Quantum Max Cut on a graph with 7 vertices and 8 edges

On 7 qubits, hᵢⱼ = (1 − SWAPᵢⱼ)/2 projects on a singlet. Bound the top eigenvalue λ of Σ hᵢⱼ over the 8 edges 1–2, 2–3, 2–4, 3–4, 3–7, 4–5, 5–6, 6–7.

Bounds are rounded outwards (lower ones down, upper ones up). Percentages come from the printed bounds, and the share of λ that the matching achieves is rounded down.

Any state's score bounds λ from below. A maximum cut, {1,3,4,6} | {2,5,7}, misses 3–4, and scores 7/2 as a product state. Singlets on the matching 2–4, 3–7, 5–6 leave 1/4 on the other edges, and score 3 + 5/4 = 4.25.

From above, a star of d edges has Σh ≤ (d+1)/2, so the positive parts of 2⟨h⟩ − 1 form a fractional matching. Its dual, yᵢ + yⱼ ≥ 1 with y = 1 on {2} and 1/2 on {3…7} (0 elsewhere), gives λ ≤ (8 + 3.5)/2 = 5.75.

Squares of Hermitian operators are nonnegative, and expand by h² = h and {hᵢⱼ, hᵢₖ} = (hᵢⱼ + hᵢₖ − hⱼₖ)/2. Images are under (3 4)(5 7).
  (3 − 2(h₃₇ + h₆₇))² = 9 − 6(h₃₇ + h₆₇) − 2h₃₆, weight 1, 2 images
  (3 − 2(h₂₃ + h₂₄ + h₃₄))² = 9 − 6(h₂₃ + h₂₄ + h₃₄), weight 1
The weighted sum is ≥ 0, with constant 2×9 + 9 = 27. Dropping non-edges, each coefficient of −h should reach 6:
  1–2: 0, short by 6
  2–3, 2–4: 6
  3–4: 6
  3–7, 4–5: 6
  5–6, 6–7: 6
Since h ≤ 1, λ ≤ (27 + 6)/6 = 5.5.

Diagonalization certifies 4.89547 ≤ λ ≤ 4.89548. Measured from the lower end, the stars are 17% off and these squares 12%. At level k of a hierarchy, a semidefinite program finds the best sum of squares of degree-k polynomials in Paulis or swaps:
  Pauli level 1 (13 moments): λ ≤ 6.5880, 35% off
  swap level 1 (70 moments): λ ≤ 4.9963, 2.1% off
  Pauli level 2 (70 moments): λ ≤ 4.9163, 0.43% off
  swap level 2 (127 moments, 0.8 s): λ ≤ 4.89548, <0.001% off

Uncertified ⟨h⟩ at swap level 1 (in brackets, the top eigenstate), for one edge of each symmetry class: 0.80 (0.78) on 1–2, 0.51 (0.54) on 2–3, 0.37 (0.16) on 3–4, 0.75 (0.81) on 3–7, 0.65 (0.62) on 5–6. The relaxation puts 4.072 on the 10 pairs within {3…7}, where a total spin ≥ 1/2 allows (5 − 1)(5 + 3)/8 = 4. That constraint alone gives 4.9831, closing 13% of the gap. Summed before rounding, the relaxation puts 3.175 on 3–4, 3–7, 4–5, 5–6, 6–7, whose top eigenvalue is ≈ 3.118. That constraint alone gives 4.9883, closing 8% of the gap.

Total spin 7/2 scores 0. For each lower total spin S, the top eigenvalue, and its bound from swap level 1 with ⟨hS²⟩ = S(S+1)⟨h⟩ imposed:
  S = 5/2, irrep [6,1], dimension 7 − 1 = 6: x/2 ≈ 2.207, where x² − 6x + 7 = 0; bound 2.251
  S = 3/2, irrep [5,2], dimension 21 − 7 = 14: 3.976; bound 4.063
  S = 1/2, irrep [4,3], dimension 35 − 21 = 14: 4.895; bound 4.975
Only S = 1/2 has a bound reaching λ.

By the printed squares alone, the matching achieves 4.25/5.5 ≥ 77.2% of λ. With an integral matching the star formula would read (8 + 3)/2 = 5.5, and the squares prove that too.